Delsarte–Yudin bounds for 110 particles on the sphere S⁷ with the Yukawa repulsion exp(−2.5r)/r

N = 110 classical particles lie on the unit sphere in ℝ⁸, and r is the chord between two. The energy E sums exp(−2.5r)/r over all 5995 pairs, and E₀ is its minimum.

Bounds are rounded outwards (lower ones down, upper ones up). Gaps come from the printed bounds, and shares of the gap are rounded so that they add up.

Write exp(−2.5r)/r as f(t), with t = x·y = 1 − r²/2. The zonal polynomials of S⁷ are P₁ = t, P₂ = (8t² − 1)/7, P₃ = (10t³ − 3t)/7, P₄ = (40t⁴ − 20t² + 1)/21, P₅ = (56t⁵ − 40t³ + 5t)/21, P₆ = (896t⁶ − 840t⁴ + 180t² − 5)/231, … By the addition theorem, each structure factor S_k = 1 + (1/55) Σ_pairs P_k(t) is a sum of squares. For h = Σ c_k P_k,
E = 6050 c₀ − 55 h(1) + Σ_pairs (f − h) + 55 Σ_(k≥1) c_k S_k,
so E₀ ≥ 6050 c₀ − 55 h(1) if h ≤ f and c₁, c₂, … ≥ 0.

Where should h touch f? The uniform moments are ⟨t^j⟩ = 0, 1/8, 0, 3/80, 0, 1/64, … If S₁ to S_m vanished, a particle's 109 partners would have Σ t^j = 110⟨t^j⟩ − 1 = −1, 51/4, −1, 25/8, −1, 23/32, … up to j = m. Rule m, the Gauss or Radau quadrature for these sums, puts w partners at each root t of a polynomial. As f's derivatives are nonnegative, its Hermite interpolant there is an h ≤ f. Each has c_k ≥ 0, and proves E₀ ≥ 55 Σ w f. The last column is the rule's own 1 + Σ w P_(m+1)(t), which no real configuration can make negative. All entries are calculated from the unrounded t and w.
m | polynomial | t (w) | f(t) | lower bound | S_(m+1)
1 | 109t + 1 | −0.009 (109) | 0.02018 | 121.0 | −15
2 | (t + 1)(432t − 47) | −1 (11.6), 0.109 (97.4) | 0.003369, 0.02661 | 144.6 | −15
3 | 404t² + 28t − 47 | −0.377 (50.45), 0.308 (58.55) | 0.009502, 0.04491 | 170.99 | −3.0
4 | (t + 1)(470t² − 38t − 47) | −1 (1.97), −0.278 (58.78), 0.359 (48.25) | 0.003369, 0.01148, 0.05212 | 175.80 | −2.1
5 | 330t³ + 140t² − 71t − 14 | −0.654 (11.52), −0.165 (57.1), 0.394 (40.39) | 0.005827, 0.01444, 0.05799 | 177.838 | 1.3
At m = 6, the rule has a root outside (−1, 1). Rule 5 has S₇ = 2.7, S₈ = 0.72, S₉ = −0.17, S₁₀ = 1.2, S₁₁ = 1.4.

For an explicit h of degree 5, round the nodes to −0.7, −0.7, −0.2, −0.2, 0.4, 0.4 (doubled where h is tangent). Calculated unrounded and shown to 7 decimals, f's divided differences are
order 0: 0.0053984, 0.0053984, 0.0134239, 0.0134239, 0.0590262, 0.0590262
order 1: 0.0089069, 0.0160511, 0.027256, 0.0760038, 0.1838968
order 2: 0.0142883, 0.0224099, 0.0812463, 0.1798216
order 3: 0.0162431, 0.0534877, 0.1642921
order 4: 0.0338587, 0.1007313
order 5: 0.0607932
h = 0.0053984 + 0.0089069(t + 0.7) + 0.0142883(t + 0.7)² + 0.0162431(t + 0.7)²(t + 0.2) + 0.0338587(t + 0.7)²(t + 0.2)² + 0.0607932(t + 0.7)²(t + 0.2)²(t − 0.4)
= 0.0204133 + 0.0450138t + 0.0659973t² + 0.0996823t³ + 0.1189693t⁴ + 0.0607932t⁵
= 0.0331243 + 0.0825176 P₁ + 0.1097967 P₂ + 0.1001742 P₃ + 0.0624589 P₄ + 0.0227975 P₅.
Here f − h = (t + 0.7)²(t + 0.2)²(t − 0.4)² f⁽⁶⁾(ξ)/720 ≥ 0, h(1) = 0.410869 and E₀ ≥ 177.80.

Rule 5 violates S₉ ≥ 0. Linear programs go further, with h ≤ f proved in interval arithmetic.
degree | k > 5 held at S_k ≈ 0 | nearest shells t (w) with w ≥ 0.01, uncertified | lower bound | next S_k ≤ −0.002 (k ≤ 20) | seconds
9 | 9 | −0.387 (7.26), −0.146 (52.44), 0.396 (39.92) | 177.887 | – | 0.04

The best of 605 numerical descents has, numerically, 7 kinds of site, with t from −0.999 to 0.556. Its verified energy gives 177.887 ≤ E₀ ≤ 178.503. Random positions average 213.64, so the correlation energy (the amount that the upper bound saves) is 35.14. Relative to the correlation energy, the gap is 164% at degree 1, 96% at 2, 21% at 3, 7.7% at 4, 1.9% at 5 and 1.8% at 9.

Of the remaining gap of 0.616, Σ (f − h) supplies 40.3% (all shares are uncertified, and from unrounded values). Here the trial's pairs are assigned to the relaxed optimum's nearest shell in t:
r | partners, relaxed | partners, trial | share of gap
1.099 | 39.9 | 39.36 | 28.9%
1.514 | 52.4 | 54.11 | 3.0%
1.665 | 7.26 | 4.51 | under 0.1%
1.831 | 9.39 | 11.02 | 8.4%
The S_k supply 59.7%. Forbidding P_k at degree 9 adds the last column to the relative gap. A 0 means zero within the solvers' tolerance.
k | c_k | relaxed S_k | trial S_k | share of gap | loss
1 | 0.0830 | 0 | 1.7×10⁻⁶ | under 0.1% | 367%
2 | 0.111 | 0 | 0.00039 | 0.4% | 153%
3 | 0.102 | 0 | 0.0043 | 4.0% | 83%
4 | 0.0651 | 0 | 0.066 | 38.5% | 19%
5 | 0.0272 | 0 | 0.038 | 9.2% | 5.2%
6 | 0 | 1.4 | 1.5 | 0% | 0
7 | 0 | 2.6 | 2.3 | 0% | 0
8 | 0 | 0.73 | 0.84 | 0% | 0
9 | 0.00547 | 0 | 0.16 | 7.6% | 0.14%

No slack term can exceed the gap, so a ground state has every r ≥ 0.39 (by interval bounds on the last f − h; the trial's least is 0.943) and S₁ ≤ 0.616/(55c₁) ≤ 0.14, or |Σx| ≤ 4.0.